A wire network of seven cells at flux 1/2 per square

· 1 2 3 ·
· 4 5 5 ·
· 4 5 6 6
4 4 7 · ·

Equal digits mark the unit squares of one cell, and thin wires follow the cells' outlines. With f = 1/2 flux quanta per square, bound the lowest eigenvalue λ of (−i d/ds − a)², where a is the vector potential along a wire and junctions are Kirchhoff. In a superconductor, λ sets the Little–Parks shift of Tc.

Bounds are rounded outwards (lower ones down, upper ones up). Percentages come from the printed bounds.

From the picture's lower left corner, the junctions are at A(2, 4), B(3, 4), C(1, 3), D(2, 3), E(3, 3), F(4, 3), G(4, 2), H(2, 1), I(3, 1), J(2, 0). A ring of length P whose flux is δ from an integer costs at least (2πδ/P)². Share out each wire's kinetic energy among rings:

cells enclosed | wires | P | flux | level | share | share×level ≥
1 | AC AD CD | 4 | 1/2 | π²/16 | 1/10 | 0.0616
2 | AB AD BE DE | 4 | 1/2 | π²/16 | 1/10 | 0.0616
3 | BE BF EF | 4 | 1/2 | π²/16 | 1/10 | 0.0616
5 | DE DH EF FG GI HI | 8 | 3/2 | π²/64 | 1/5 | 0.0308
7 | HI HJ IJ | 4 | 1/2 | π²/16 | 1/10 | 0.0616
1, 4 | AC AD CJ DH HJ | 12 | 5/2 | π²/144 | 2/5 | 0.0274
4, 5 | CD CJ DE EF FG GI HI HJ | 14 | 7/2 | π²/196 | 1/5 | 0.0100
5, 6 | DE DH EF FG GI′ HI | 10 | 5/2 | π²/100 | 2/5 | 0.0394
4, 5, 6 | CD CJ DE EF FG GI′ HI HJ | 16 | 9/2 | π²/256 | 1/10 | 0.0038
1, 2, 3, 4, 5, 7 | AB AC BF CJ FG GI IJ | 16 | 11/2 | π²/256 | 1/10 | 0.0038

No wire's shares may exceed 1 in all, and each wire collects share×level from every ring through it. The phase θ is for later.

wire | cells beside it | ℓ | θ = 2πf∫x dy | share used | cost per probability
AB | 2 | 1 | 0 | 1/5 | 0.0616 + 0.0038 = 0.0654
AC | 1 | 2 | −π | 3/5 | 0.0616 + 0.0274 + 0.0038 = 0.0928
AD | 1, 2 | 1 | −2π | 3/5 | 0.0616 + 0.0616 + 0.0274 = 0.1506
BE | 2, 3 | 1 | −3π | 1/5 | 0.0616 + 0.0616 = 0.1232
BF | 3 | 2 | −4π | 1/5 | 0.0616 + 0.0038 = 0.0654
CD | 1, 4 | 1 | 0 | 2/5 | 0.0616 + 0.0100 + 0.0038 = 0.0754
CJ | 4 | 6 | −2π | 4/5 | 0.0274 + 0.0100 + 0.0038 + 0.0038 = 0.0450
DE | 2, 5 | 1 | 0 | 1 | 0.0616 + 0.0308 + 0.0100 + 0.0394 + 0.0038 = 0.1456
DH | 4, 5 | 2 | −4π | 1 | 0.0308 + 0.0274 + 0.0394 = 0.0976
EF | 3, 5 | 1 | 0 | 1 | 0.0616 + 0.0308 + 0.0100 + 0.0394 + 0.0038 = 0.1456
FG | 5 | 1 | −4π | 1 | 0.0308 + 0.0100 + 0.0394 + 0.0038 + 0.0038 = 0.0878
GI | 5, 6 | 2 | −3π | 1/2 | 0.0308 + 0.0100 + 0.0038 = 0.0446
GI′ | 6 | 4 | −5π | 1/2 | 0.0394 + 0.0038 = 0.0432
HI | 5, 7 | 1 | 0 | 1 | 0.0308 + 0.0616 + 0.0100 + 0.0394 + 0.0038 = 0.1456
HJ | 4, 7 | 1 | −2π | 4/5 | 0.0616 + 0.0274 + 0.0100 + 0.0038 = 0.1028
IJ | 7 | 2 | −3π | 1/5 | 0.0616 + 0.0038 = 0.0654

The cheapest wire bounds the whole, so λ ≥ 0.0432, set by GI′. From above, London's trial state has constant modulus. If its phase winds (0, 1, 0, 2, 2, 1, 0) times around the cells, its loop currents 2πj obey Kirchhoff's equations, with lengths as resistances and winding − flux as the source:

4j₁ − j₂ − j₄ = −1/2
−j₁ + 4j₂ − j₃ − j₅ = 1 − 1/2
−j₂ + 4j₃ − j₅ = −1/2
−j₁ + 10j₄ − 2j₅ − j₇ = 2 − 2
−j₂ − j₃ − 2j₄ + 8j₅ − 2j₆ − j₇ = 2 − 3/2
−2j₅ + 6j₆ = 1 − 1
−j₄ − j₅ + 4j₇ = −1/2

Thus j ≈ (−0.10616, 0.08787, −0.09090, −0.01251, 0.04854, 0.01618, −0.11599), and Σj×(right side) ≈ 0.22473. Times 4π², over the total length 29, this gives λ ≤ 0.3060. The windings (0, 1, 0, 2, 1, 1, 1) give the next-lowest value, 0.3183.

Solving on each wire gives an exact count. The levels below k² number Σ⌊kℓ/π⌋ plus the negative pivots of the Hermitian matrix with diagonal Σ cot kℓ and off-diagonals −Σexp(iθ)/sin kℓ.

Here every kℓ is below π, so only the pivots count.

k | pivots, A to J | count
0.3769 | 6.12, 4.91, 2.33, 5.58, 5.04, 4.89, 2.15, 5.63, 0.756, 0.0013 | 0
0.377 | 6.12, 4.91, 2.33, 5.58, 5.03, 4.89, 2.15, 5.63, 0.754, −0.0037 | 1

The count gives 0.142053 ≤ λ ≤ 0.142129. The rings reach 30% of that upper bound, and London's exceeds it by 115%.

The three methods at this and other fields:

flux f | rings' bound, best shares | λ | London's bound | windings
1/16 | 0.0296 | 0.0522 to 0.0523 | 0.0541 | (0, 0, 0, 0, 0, 0, 0)
1/8 | 0.0485 | 0.0933 to 0.0934 | 0.109 | (0, 0, 0, 0, 1, 0, 0)
3/16 | 0.0387 | 0.0873 to 0.0874 | 0.107 | (0, 0, 0, 1, 1, 0, 0)
1/4 | 0.0453 | 0.108 to 0.109 | 0.182 | (0, 0, 0, 1, 1, 1, 0)
3/8 | 0.0539 | 0.141 to 0.142 | 0.250 | (0, 1, 0, 2, 1, 1, 0)
1/2 | 0.0444 | 0.142053 to 0.142129 | 0.306 | (0, 1, 0, 2, 2, 1, 0)